Exactly solvable pieces for the SU(6) Heisenberg model on the pyrochlore lattice

SU(6) spins, each with six colours, sit on the infinite pyrochlore lattice (corner-sharing tetrahedra). Its 3D cell has four sites (A1 to A4), and A2(0,0,−1) is A2 shifted by (0,0,−1) cells. Each cell's twelve bonds are equivalent, with J = 1: A1–A2, A1–A2(0,0,−1), A1–A3, A1–A3(1,0,0), A1–A4, A1–A4(0,1,0), A2–A3, A2–A3(1,0,1), A2–A4, A2–A4(0,1,1), A3–A4, A3–A4(−1,1,0).
H = Σ J Pᵢⱼ counts each bond once, and Pᵢⱼ swaps two sites' colours. Bound the ground-state energy per site, e.

Decimal bounds are rounded outwards (lower ones down, upper ones up). Gaps and percentages come from the printed numbers.

Let p be the mean of ⟨P⟩ over the bonds. There are 3 bonds per site, so e = 3p. An operator inequality on a small piece, averaged over its symmetry copies, constrains p in any state. Minimizing e under such constraints gives a lower bound. A piece's sites are numbered as listed. The sum C of all swaps within a set equals Σ (column − row) over the boxes of its Young diagram, which has at most six rows, and subsets' diagrams combine by the Littlewood–Richardson rule. Diagrams are given by row lengths, in the order of the C terms.

Single bonds allow −1 ≤ p ≤ 1, so e ≥ −3, with the optimum p = −1.

Stars.
(a) On the six-arm star {A1, A2, A3, A4, A2(0,0,−1), A3(1,0,0), A4(0,1,0)}, P₁₂+P₁₃+P₁₄+P₁₅+P₁₆+P₁₇ = C(1…7) − C(2…7) has minimum −5, at [2,1⁵] [2,1⁴] (C = −14, −9), and next −4, for example at [2,2,1³] [2,2,1,1] (C = −9, −5). Its six bonds give 6p ≥ −5, which the last optimum's −6 violates.
By (a), e = (1/2)(6p) ≥ −5/2, now at p = −5/6.

Simplices gain nothing, as p = −5/6 still satisfies the one inequality kept for these pieces: 3p ≥ −3, from equal weights on the triangle {A1, A2, A4}.

Complete multipartite pieces gain nothing, as p = −5/6 still satisfies the one inequality kept for these pieces: 4p ≥ −4, from equal weights on the square {A1, A2, A3, A4} (opposite corners first).

Pieces with weighted inner bonds gain nothing, as p = −5/6 still satisfies both inequalities kept for these pieces: −3p ≥ −3, from weights 1 (2–3) and −2 (1–2, 1–3) on the triangle {A1, A2, A3}; and 3p ≥ −3, from weights 2 (1–2, 1–3) and −1 (2–3) on the triangle {A1, A2, A3}.

Trial states give upper bounds.
A group of n sites, antisymmetrized in n colours, has P = −1 inside. Between groups of n and m sites with s colours in common, ⟨P⟩ = s/(nm).
Colour {A1, A2, A3, A4} with 1,2,3,4, {A1(0,0,1), A2(0,0,1), A3(0,0,1), A4(0,0,1)} with 1,3,5,6 and {A1(0,0,2), A2(0,0,2), A3(0,0,2), A4(0,0,2)} with 2,4,5,6, and repeat by (1,0,0), (1,−1,1) and (0,1,2). Then p = (18 × (−1) + 15 × 1/8 + 3 × 1/4)/36 = −41/96, so e ≤ −41/32 = −1.28125.
Colour {A1, A2, A4, A2(0,0,−1), A3(1,0,0), A4(0,1,0)} with 1,2,3,4,5,6 and {A1(0,0,1), A2(0,0,1), A3(0,0,1), A1(0,0,2), A3(1,0,2), A4(0,1,2)} with 1,2,3,4,5,6, and repeat by (1,0,0), (1,−2,1) and (0,1,1). Then p = (18 × (−1) + 18 × 1/6)/36 = −5/12, so e ≤ −5/4 = −1.25.
Random colours have e = 1/2, and the first state gains 57/32 on that.

Each row keeps the pieces above it, except in the last column. Gaps run from the exact fractions above to the −41/32 of the first state, relative to that gain.
pieces added | inequalities kept for these pieces (the strongest for each left side) | e ≥ | gap | e ≥ from these and single bonds
single bonds | 2 | −3.0000 | 96% | −3.0000
stars | 1 | −2.5000 | 68% | −2.5000
simplices | 1 | −2.5000 | 68% | −3.0000
complete multipartite pieces | 1 | −2.5000 | 68% | −3.0000
pieces with weighted inner bonds | 2 | −2.5000 | 68% | −3.0000

So −2.5000 ≤ e ≤ −1.2812.

With unweighted pieces alone, the bound depends on the number of colours as follows:
colours | inequalities that decide | e ≥
3 | 6p ≥ −2 (six-arm star) | −1
4 | 6p ≥ −3 (six-arm star) | −3/2
5 | 6p ≥ −4 (six-arm star) | −2
6 | 6p ≥ −5 (six-arm star) | −5/2
8 | p ≥ −1 (bond) | −3